Gap of a frustration-free condensate with 5 modes

N bosons with annihilators a, b, c, d, e have the Hamiltonian H/N, where H = B₁†B₁ + B₂†B₂ + B₃†B₃ + 2B₄†B₄ + 2B₅†B₅ + B₆†B₆ + B₇†B₇ + B₈†B₈ and
B₁ = ab − b²
B₂ = 2ac − ad
B₃ = 2ac − bd
B₄ = ad − 2bc
B₅ = 2ae − d²
B₆ = 2bc − bd
B₇ = be − 2c²
B₈ = 2ce − de
Bound the least nonzero level Δ as N → ∞.

All bounds are rounded outwards (lower ones down, upper ones up). The percentage width comes from the printed bounds.

H is a sum of positive terms hᵢⱼ, one for each pair of particles. On monomials in the creation operators it acts by differentiation, and is an integer matrix. It conserves n(c) + n(d) + 2n(e). Two particles: H = [[1,−2], [−1,2]] on ab,b²; H = [[8,−2,0,−2], [−2,3,−4,0], [0,−4,12,−2], [−2,0,−2,2]] on ac,ad,bc,bd; H = [[8,−8], [−4,4]] on ae,d²; H = [[1,−4], [−2,8]] on be,c²; H = [[4,−2], [−2,1]] on ce,de; and H = 0 on any other pair. So a pair term has norm 14.

Upper bounds. A condensate φ on which every B vanishes has zero energy. Move one boson to an eigenvector of the weighted sum of ∇B∇Bᵀ/|φ|². That state is an eigenstate of H/N up to an error of order 1/√N, so each nonzero eigenvalue x is at least Δ. A search for condensates with low x gave these examples. By amplitudes a:b:c:d:e,
1:0:0:0:0 has [[0,0,0,0,0], [0,1,0,0,0], [0,0,8,−2,0], [0,0,−2,3,0], [0,0,0,0,8]], x(x − 1)(x − 8)(x² − 11x + 20) = 0, so Δ ≤ 1.
0:0:0:0:1 has [[8,0,0,0,0], [0,1,0,0,0], [0,0,4,−2,0], [0,0,−2,1,0], [0,0,0,0,0]], x²(x − 1)(x − 5)(x − 8) = 0, so Δ ≤ 1.
1:1:0:0:0 has [[1,−1,0,0,0], [−1,1,0,0,0], [0,0,20,−10,0], [0,0,−10,5,0], [0,0,0,0,9]]/2, x²(x − 1)(2x − 9)(2x − 25) = 0, so Δ ≤ 1.
1:1:4:8:32 has [[8385,−193,−16,−2040,256], [−193,1217,−496,−8,32], [−16,−496,4372,−2058,−16], [−2040,−8,−2058,1541,−64], [256,32,−16,−64,9]]/1106, so Δ ≤ 1.111.
1:1:1:2:2 has [[45,−13,−4,−30,16], [−13,17,−4,−2,2], [−4,−4,52,−18,−4], [−30,−2,−18,41,−16], [16,2,−4,−16,9]]/11, x²(1331x³ − 19844x² + 89067x − 114638) = 0, so Δ ≤ 2.228.
1:1:2:4:8 has [[561,−49,−8,−252,64], [−49,113,−56,−4,8], [−8,−56,340,−138,−8], [−252,−4,−138,197,−32], [64,8,−8,−32,9]]/86, x²(318028x³ − 4511560x² + 17621271x − 16930657) = 0, so Δ ≤ 1.435.

Lower bounds. H² sums products of pair terms that coincide (≥ 0), share one particle (T) or are disjoint (R ≥ 0). If T + tR ≥ κH for n particles and some fixed t, averaging over the n-subsets of N particles gives T + tR(n − 3)/(N − 3) ≥ κH(N − 2)/(n − 2). For large N the left side is at most H², so Δ ≥ κ/(n − 2). For n = 3, κ is the least generalized eigenvalue away from the zero mode. On the worst classes of connected states on which H acts:
a²e,abe,ac²,acd,ad²,b²e,bc²,bcd,bd²: H = [[16,0,0,0,−8,0,0,0,0], [0,10,−4,0,0,−2,0,0,−8], [0,−2,24,−2,0,0,0,−2,0], [0,0,−4,11,−4,0,−8,0,−4], [−8,0,0,−2,10,0,0,−4,0], [0,−1,0,0,0,4,−4,0,0], [0,0,0,−4,0,−4,32,−2,0], [0,0,−4,0,−8,0,−4,14,−4], [0,−4,0,−2,0,0,0,−2,8]], T = [[128,0,0,16,−112,0,0,32,0], [0,34,−100,24,0,−22,8,24,−48], [0,−50,384,−48,24,4,0,−56,32], [32,24,−96,76,−40,32,−224,24,−36], [−112,0,24,−20,98,0,32,−36,0], [0,−11,4,16,0,10,−108,8,8], [0,4,0,−112,32,−108,680,−64,24], [64,24,−112,24,−72,16,−128,76,−32], [0,−24,32,−18,0,8,24,−16,40]], κ = −4.529
ace,ade,bce,bde,c³,c²d,cd²,d³: H = [[20,−4,0,−2,0,0,−8,0], [−4,12,−4,0,0,0,0,−24], [0,−4,17,−4,−12,0,0,0], [−2,0,−4,4,0,−4,0,0], [0,0,−2,0,24,0,0,0], [0,0,0,−2,0,8,0,0], [−4,0,0,0,0,0,4,0], [0,−4,0,0,0,0,0,12]], T = [[264,−96,12,−28,0,8,−96,96], [−96,142,−56,12,48,0,32,−288], [12,−56,152,−46,−384,16,0,96], [−28,12,−46,18,48,−12,16,0], [0,8,−64,8,384,0,0,0], [4,0,8,−6,0,0,0,0], [−48,16,0,8,0,0,0,0], [16,−48,16,0,0,0,0,96]], 2κ⁷ − 72κ⁶ + 592κ⁵ + 3691κ⁴ − 50632κ³ + 17200κ² + 576640κ + 73728 = 0, κ = −7.529
ae²,be²,c²e,cde,d²e: H = [[16,0,0,0,−8], [0,2,−4,0,0], [0,−4,16,−2,0], [0,0,−4,5,−4], [−8,0,0,−2,6]], T = [[128,0,0,16,−80], [0,2,−36,8,0], [0,−36,168,−32,8], [32,16,−64,16,−24], [−80,0,8,−12,50]], κ⁴ − 14κ³ − 19κ² + 576κ − 32 = 0, κ = −5.903
That proves nothing.
For n = 4, t = 1, κ is the least generalized eigenvalue away from the zero mode. On the classes of connected states on which H acts:
a³b,a²b²,ab³,b⁴: H = [[3,−2,0,0], [−3,6,−6,0], [0,−4,9,−12], [0,0,−3,12]], T + R = [[6,−12,12,0], [−18,48,−72,72], [12,−48,114,−216], [0,12,−54,144]], (κ − 6)(κ² − 15κ + 6) = 0, κ = (15 − √201)/2
the 8 states connected to a³c: κ = −1.032
the 13 states connected to a³e: κ = −1.777
the 14 states connected to a²ce: κ = −1.122
the 14 states connected to a²e²: κ = −3.233
the 8 states connected to ace²: κ = −2.890
ae³,be³,c²e²,cde²,d²e²: H = [[24,0,0,0,−8], [0,3,−4,0,0], [0,−6,24,−4,0], [0,0,−8,10,−8], [−12,0,0,−4,8]], T + R = [[384,0,0,32,−160], [0,6,−72,16,0], [0,−108,480,−116,32], [96,48,−232,114,−104], [−240,0,32,−52,124]], κ⁴ − 38κ³ + 323κ² + 1194κ − 10304 = 0, κ = −5.479
ce³,de³: H = [[12,−6], [−6,3]], T + R = [[120,−60], [−60,30]], κ = 10
That proves nothing.

Lower bounds on Δ as n grows. Knabe's version uses only the n-particle gap ε and the pair term's norm, and the other columns are κ/(n − 2):
n | largest matrix | gap ε of H ≥ | Knabe (ε − 14)/(n − 2) | t = 0 | t = 1 | t = 100 | seconds
3 | 9 | 1.007 | none | fails (≈ −7.5) | fails (≈ −7.5) | fails (≈ −7.5) | 0.04
4 | 14 | 2.026 | none | fails (≈ −3.2) | fails (≈ −2.7) | fails (≈ −1.1) | 0.04
5 | 23 | 3.04 | none | fails (≈ −2.2) | fails (≈ −1.6) | fails (≈ −0.31) | 0.05
7 | 46 | 4.533 | none | fails (≈ −1.2) | fails (≈ −0.62) | 0.259 | 0.1
10 | 105 | 6.238 | none | fails (≈ −0.49) | fails (≈ −0.044) | 0.554 | 0.3
15 | 287 | 10.24 | none | none | 0.343 | 0.733 | 3

So 0.733 ≤ Δ ≤ 1, a width of 27% of the upper bound. A worst state (uncertified) at n = 15, t = 100 has mean composition ≈0:7:≈0:<1:93%, against 0:0:0:0:100% for the nearest tied best condensate above.